10 particles with the Coulomb repulsion 1/r in a periodic 2D cell

10 identical classical particles lie in a periodic cell of area 10, which is a 60° rhombus. They and their images interact by v(r) = 1/r, in a uniform neutralizing background. Enclose e₀, the least value of the energy per particle e.

Bounds, including those on the frustration, are rounded outwards (lower ones down, upper ones up) after allowing for numerical error, which can move even a round value. Gaps come from the printed bounds.

The edges are 3.398, 3.398, and the wave exp(2πik·x) with indices (n₁ n₂) has k² = q/8.66, where q = n₁² + n₂² − n₁n₂. Take Ewald's split v = s + w with s = erfc(√π r)/r, and let a hat denote the Fourier transform. Then e = b + ½ Σ s(r) + ½ Σ m ŵ(k). The first sum is over a particle's partners and images, averaged over particles, and the second over k ≠ 0, with m = |Σ exp(2πik·x)|²/100. The constant is b = [−ŝ(0) − w(0)]/2 = −2. Both sums are nonnegative, so e₀ ≥ −2.0001.

A Bravais lattice fits if its reciprocal basis has integer indices with determinant ±10. The best found are:
basis | q | first three r (partners) | ½ Σ s | ½ Σ m ŵ | e, at most
(1 3) (4 2) | 7, 12 | 0.899 (2), 1.177 (2), 1.225 (2) | 0.0314 | 0.0314 | −1.9372
(2 0) (3 5) | 4, 19 | 0.68 (2), 1.359 (2), 1.481 (2) | 0.131 | 0.131 | −1.738
(1 2) (5 0) | 3, 25 | 0.589 (2), 1.177 (2), 1.699 (2) | 0.241 | 0.241 | −1.518
(1 0) (5 10) | 1, 75 | 0.34 (2), 0.68 (2), 1.019 (2) | 1.302 | 1.302 | 0.61
The best of 304 numerical descents is lower by 0.0051. Its fractional coordinates are about (0 0), (0 0.65), (0.29 0.22), (0.29 0.72), (0.39 0.41), (0.4 0.91), (0.69 0.63), (0.69 0.98), (0.7 0.3), (0.98 0.33). A particle's nearest partners average 0.2 at 0.89, 0.4 at 0.90, 0.4 at 0.92, 0.2 at 0.94, 0.4 at 0.97 and 0.6 at 1.01, and its verified energy gives e₀ ≤ −1.9423.

Following Delsarte and Yudin, move a function g(x) = Σ g_k cos(2πk·x)/10 from the first sum to the second. Both stay nonnegative if g lies below s summed over images and g_k ≥ −ŵ(k), and the bound rises by [g₀ − g(0)]/2. Linear programs find g, and Taylor bounds on boxes prove the inequality. Gaps are relative to the 0.0577 between b and the upper bound. Unused waves have g_k = 0, so their ½ Σ m ŵ is dropped, which is listed for the best trial on the same scale. The relaxed (dual) optimum can give an unused wave an impossible m ≤ −0.002, and the first with k² < 5.5 is named.
q up to | waves | lower bound | gap | dropped | violated | seconds
1 | 6 | −1.9935 | 89% | 50% | m(2 1) = −0.33 | 0.1
4 | 18 | −1.9806 | 66% | 41% | m(3 2) = −0.056 | 0.09
9 | 36 | −1.9620 | 34% | 4.4% | m(5 3) = −0.16 | 0.1
19 | 72 | −1.9570 | 25% | under 0.1% | m(5 4) = −0.21 | 0.2
28 | 108 | −1.9565 | 25% | under 0.1% | m(6 5) = −0.044 | 0.2
43 | 162 | −1.9565 | 25% | under 0.1% | – | 0.08
So −1.9565 ≤ e₀ ≤ −1.9423.

Some waves of the best certificate, with m averaged over those related by symmetry (uncertified; 0 means zero within the solvers' tolerance):
indices | number | q | k | ŵ | ŵ + g_k | m, relaxed | m, trial
(1 1) | 6 | 1 | 0.340 | 1.16 | 1.20 | 0 | 0.0003
(2 1) | 6 | 3 | 0.589 | 0.238 | 0.232 | 0 | 0.00077
(2 2) | 6 | 4 | 0.680 | 0.130 | 0.116 | 0 | 0.012
(3 2) | 12 | 7 | 0.899 | 0.0269 | 0.00776 | 0 | 0.049
(3 3) | 6 | 9 | 1.019 | 0.0104 | 0 | 0.61 | 0.43
(4 2) | 6 | 12 | 1.177 | 0.00269 | 0 | 0.28 | 0.15
(4 3) | 12 | 13 | 1.225 | 0.00174 | 0 | 0.032 | 0.10
(4 4) | 6 | 16 | 1.359 | 0.000483 | 0 | 0.11 | 0.13
(5 3) | 12 | 19 | 1.481 | 0.000138 | 0.0027 | 0 | 0.041
Over all waves, and from unrounded values, the trial's ½ Σ (ŵ + g_k) m is 63% of the gap, with 30% from (2 2), and its pairs' s − g is the rest.

The infinite triangular crystal has e = −1.9605. This cell provably frustrates it, by between 0.0040 and 0.019 per particle.